Free energy of a sixteen-vertex model on the square lattice

Each edge of the infinite square lattice is empty (0) or carries a bond (1). A vertex has Boltzmann weight 2 with no bond; 1 with two bonds in line or four bonds; 3 with two bonds at a right angle or three bonds; and is otherwise forbidden. Bound κ = lim Z^(1/N), where Z sums these weights on a rectangle of N vertices, with the outgoing edges free. The free energy per vertex is −kT ln κ.

Bounds are rounded outwards (lower ones down, upper ones up), and the gaps between them come from the printed numbers.

Let λₙ and μₙ be the growth factors of Z per row on an open strip and on a cylinder, with rows of n vertices. Building Z column by column instead uses a matrix S that is symmetric, because the weights are mirror symmetric. Rayleigh's principle for S, with half of a strip as trial vector, gives κ^(n−m) ≥ λₙ/λₘ for even m < n, and tr Sⁿ gives κⁿ ≤ μₙ for even n (Calkin–Wilf).

Each growth factor is the top eigenvalue of a transfer matrix T, in which a row stands for the n edges that lead to the next. Rows equivalent under spatial symmetry form one class. Entry (i, j) sums the weights of all rows of class j that can follow one of class i. Rows that are forbidden, or that nothing can follow, are left out.

With no vertices a row is one free edge, so λ₀ = 2.
Strip of 1, on 0, 1: T = [3 9; 9 8], so λ₁ = (11 + √349)/2 ≈ 14.841.
Strip of 2, on 00, 01, 11: T = [5 24 45; 12 57 36; 45 72 32] has the characteristic factor x³ − 94x² − 2636x + 50721, so λ₂ ≈ 113.31.
Cylinder of 2, joined both ways round, on 00, 01, 11: T = [5 6 27; 3 30 21; 27 42 20] has the characteristic factor x³ − 55x² − 779x + 16836, so μ₂ ≈ 63.116.
Strip of 3, on 000, 001, 010, 011, 101, 111: T = [9 36 15 126 54 216; 18 74 63 264 48 180; 15 126 17 114 216 153; 63 264 57 201 180 144; 54 96 216 360 48 144; 216 360 153 288 144 128] maps (10, 13, 13, 17, 17, 22) to (8565, 11225, 10985, 14448, 14700, 18989), so 10985/13 ≤ λ₃ ≤ 14700/17. Numerically, λ₃ ≈ 857.66.
Cylinder of 3, on 000, 001, 011, 111: T = [9 9 108 108; 3 77 168 81; 36 168 192 66; 108 243 198 56] maps (16, 21, 27, 33) to (6813, 8874, 11466, 14025), so 8874/21 ≤ μ₃ ≤ 6813/16. Numerically, μ₃ ≈ 424.23.
Strip of 4, on 0000, 0001, 0010, 0011, 0101, 0110, 0111, 1001, 1011, 1111: T = [17 60 42 198 144 90 594 72 540 1053; 30 108 171 342 330 297 1305 72 468 864; 21 171 117 396 369 78 477 270 1269 783; 99 342 396 1133 468 198 975 216 1056 720; 72 330 369 468 1121 279 1011 252 1092 612; 90 594 156 396 558 74 420 1053 1566 666; 297 1305 477 975 1011 210 858 864 1332 576; 72 144 540 432 504 1053 1728 80 384 720; 270 468 1269 1056 1092 783 1332 192 912 576; 1053 1728 1566 1440 1224 666 1152 720 1152 512] maps (10, 13, 13, 17, 17, 17, 22, 17, 22, 29) to (65549, 85686, 83994, 110401, 109861, 109033, 143040, 112129, 144444, 187738), so 109033/17 ≤ λ₄ ≤ 112129/17. Numerically, λ₄ ≈ 6508.7.
Cylinder of 4, on 0000, 0001, 0011, 0101, 0111, 1111: T = [17 12 216 90 540 567; 3 162 366 174 891 432; 54 366 797 234 1032 378; 45 348 468 608 1086 297; 135 891 1032 543 1137 300; 567 1728 1512 594 1200 272] maps (8, 10, 13, 13, 17, 23) to (26455, 33747, 43733, 43121, 56694, 75850), so 75850/23 ≤ μ₄ ≤ 33747/10. Numerically, μ₄ ≈ 3337.7.

Each eigenvalue lies between a Rayleigh quotient and the largest ratio (Tv)ᵢ/vᵢ of a positive vector (Collatz–Wielandt), and what follows uses those enclosures unrounded, or the exact values. The table skips some odd n, takes the best m, and gives the least gap so far in ln κ over the estimated entropy, Δ ≈ 1.07 per vertex.
n | m | κ ≥ | κ ≤ | gap/Δ | time
1 | 0 | 7.4203 | – | – | <0.01 s
2 | 0 | 7.5270 | 7.9446 | 5.0% | <0.01 s
3 | 2 | 7.5689 | – | 4.5% | <0.01 s
4 | 2 | 7.5789 | 7.6009 | 0.27% | <0.01 s
5 | 4 | 7.5828 | – | 0.22% | <0.01 s
6 | 4 | 7.5837 | 7.5853 | 0.020% | <0.01 s
8 | 6 | 7.58419 | 7.58432 | 0.0016% | <0.01 s
10 | 8 | 7.5842392 | 7.5842487 | 0.00012% | 0.01 s
12 | 10 | 7.58424299 | 7.58424379 | 9.9×10⁻⁶% | 0.06 s
14 | 12 | 7.584243338 | 7.584243406 | 8.4×10⁻⁷% | 0.2 s

Parity matters here: λ₂/λ₁ = 7.635 exceeds κ and μ₃^(1/3) = 7.514 is below κ.

Altogether 2.0260728501 ≤ ln κ ≤ 2.0260728592. With all weights raised to the powers 1 ∓ 0.0002, μ₁₄ gives κ ≤ 7.582788887 and κ ≤ 7.585698242. As ln κ is convex in that power, chords to κ ≥ 7.584243338 bound its slope, the mean log weight per vertex: 0.95895 ≤ ⟨ln w⟩ ≤ 0.95908. So the entropy has 1.06699 ≤ ln κ − ⟨ln w⟩ ≤ 1.06713.